Finite-size gap criteria for a qutrit chain with a matrix-product ground state

On an infinite chain with the states |0⟩, |1⟩, |2⟩, Ω has amplitudes ⋯A(s₁)A(s₂)⋯, where
A(0) = [[1,0], [−2,0]]
A(1) = [[1,2], [2,−2]]
A(2) = [[2,−2], [1,−1]]
In H = Σhᵢ, each h projects 2 adjacent sites on the kernel of their density matrix in Ω. Bound the bulk gap Δ.

All bounds are rounded outwards (lower ones down, upper ones up). The percentage width comes from the printed bounds, as does the percentage after “at least”, which is rounded down.

The entries of A(s₁)A(s₂) give the 2-site states that occur in Ω:
(1,1): |00⟩ + |01⟩ + 2|02⟩ − 3|10⟩ + 5|11⟩ + 4|12⟩ + 6|20⟩ − 2|21⟩ + 2|22⟩
(1,2): 2|01⟩ − 2|02⟩ − 2|11⟩ − 4|12⟩ + 8|21⟩ − 2|22⟩
(2,1): −2|00⟩ − 2|01⟩ − 4|02⟩ + 6|10⟩ − 2|11⟩ + 2|12⟩ + 3|20⟩ − |21⟩ + |22⟩
(2,2): −4|01⟩ + 4|02⟩ + 8|11⟩ − 2|12⟩ + 4|21⟩ − |22⟩
They span 4 of 9 dimensions. Products of length 2 span all 2×2 matrices and 3 sites have exactly 4 zero-energy states. So on any longer stretch those differ only by their end indices, and Ω is the infinite chain's only one. The range of h is the orthogonal complement, spanned by these vectors:
|01⟩ + |02⟩ + |10⟩
|12⟩ − 2|22⟩
2|12⟩ − |20⟩ + |21⟩
3|00⟩ + |10⟩
4|01⟩ − 5|02⟩ + |10⟩ + 5|11⟩ − 3|20⟩ − |21⟩

H² is H plus anticommutators, and only those of overlapping terms can be negative. Projectors obey {h₁,h₂} ≥ −c(h₁ + h₂), where c² is the largest eigenvalue x < 1 of h₁h₂. Its distinct blocks with such an x above 0:
On the 27 states connected to |000⟩ h₁ and h₂ have ranks 15 and 15; x = 0.312
So c ≤ 0.559: H² ≥ (1 − 2c)H has coefficient −0.118 and fails.

Finite-size criteria. Let εₘ be the least nonzero level of m consecutive terms. Here ε₅ ≥ 0.3072, so for weights wⱼ the translates of (Σwⱼhⱼ)² sum to at least ε₅(Σwⱼ)²H/5, by Cauchy–Schwarz. That sum counts the products of terms n apart with weight qₙ = Σwⱼwⱼ₊ₙ. Compared with q₁H², it lacks only products of commuting terms, which are ≥ 0, and h² = h bounds its excess.
Knabe's flat weights: w = (1, 1, 1, 1, 1), q = (5, 4, 3, 2, 1), so 4H² + H ≥ (5²/5)·0.3072H, and Δ ≥ 0.134.
Gosset and Mozgunov's j(m + 1 − j): w = (5, 8, 9, 8, 5), q = (259, 224, 154, 80, 25), so 224H² + 35H ≥ (35²/5)·0.3072H, and Δ ≥ 0.179.

The transfer map E(X) = ΣA(s)XA(s)ᵀ is [[6,−2,−2,8], [2,−4,2,−2], [2,2,−4,−2], [9,−5,−5,5]] on X₁₁,X₁₂,X₂₁,X₂₂. From (x + 6)²(x − 1)(x − 14) = 0 its top eigenvalue is λ = 14, with left eigenvector L = [[62,−29], [−29,68]] and right R = diag(1, 1). The next in modulus is −6, so the correlation length is 1.18.

One site has density matrix [[90,−42,15], [−42,194,−11], [15,−11,80]]/364. A single mode Σₓe^(ikx)(Oₓ − ⟨O⟩)Ω is orthogonal to Ω, so Δ is at most its energy f/S, where f and S are the Fourier sums over all x of ⟨O₀†HOₓ⟩ and of the connected Cₓ = ⟨O₀†Oₓ⟩. Cₓ and S come from unrounded values:
O | ⟨O⟩ | C₀, C₁, C₂ | f | k | S | Δ ≤
|0⟩⟨0| | 45/182 | 0.186, −360/8281, −0.00311 | 0.223 − 0.0860 cos k | 2π/3 | 0.232 | 1.15
|0⟩⟨1| | −3/26 | 0.520, −549/8281, 0.0371 | 0.6098 + 0.1075 cos k | π | 71/91 | 0.644
|0⟩⟨2| | 15/364 | 0.218, 0.0160, −0.00674 | 0.315 + 0.0331 cos k | π/2 | 0.229 | 1.38
|1⟩⟨0| | −3/26 | 0.234, −549/8281, 0.0371 | 0.192 − 0.00359 cos k | π | 45/91 | 0.396
|1⟩⟨1| | 97/182 | 0.249, 225/8281, 0.00194 | 0.3298 + 0.06018 cos k | 0 | 0.3074 | 1.27
|1⟩⟨2| | −11/364 | 0.219, −0.0794, 0.0354 | 0.190 − 0.0356 cos k | π | 0.501 | 0.451
|2⟩⟨0| | 15/364 | 0.246, 0.0160, −0.00674 | 0.320 + 0.0722 cos k | 2π/3 | 0.242 | 1.18
|2⟩⟨1| | −11/364 | 0.532, −0.0794, 0.0354 | 0.625 + 0.0551 cos k | π | 0.814 | 0.701
|2⟩⟨2| | 20/91 | 0.171, −270/8281, −0.00233 | 0.197 − 0.0756 cos k | π/2 | 0.176 | 1.12
Optimizing a plane wave of one tensor B that replaces the A's on 1, 2, 3, 4, 5 sites (8, 24, 72, 216, 648 parameters, 3 s) gives Δ ≤ 0.253, 0.2406, 0.2403, 0.2403, 0.2403 at k = π.

The lower bounds from each length follow. A semidefinite program also finds a γ for which H² − γH splits into positive m-term pieces and positive distant products, so Δ ≥ γ.
m | largest matrix | εₘ ≥ | Knabe | Gosset–Mozgunov | unknowns in the program | γ | seconds
2 | 27 | 0.4414 | none | none | 15 | 0.000244 | 0.02
3 | 81 | 0.3744 | 0.0616 | 0.103 | 276 | 0.218 | 0.1
4 | 243 | 0.3302 | 0.106 | 0.155 | 3003 | 0.2386 | 10
5 | 729 | 0.3072 | 0.134 | 0.179 | – | not run | 0.5

So 0.2386 ≤ Δ ≤ 0.2403, a width of 0.71% of the upper bound. The level ε₅ exceeds Δ by at least 27%.

Multiplying A(0) by t and rebuilding h gives these brackets, from γ on 3 terms and B on 4 sites:
t | correlation length | Δ
1/3 | 1.99 | 0.00206 to 0.0456
1/2 | 1.70 | 0.0564 to 0.0904
1 | 1.18 | 0.218 to 0.241
2 | 0.779 | 0.427 to 0.436
3 | 0.720 | 0.388 to 0.393
So t = 2 has a larger gap than t = 3, despite its longer correlation length.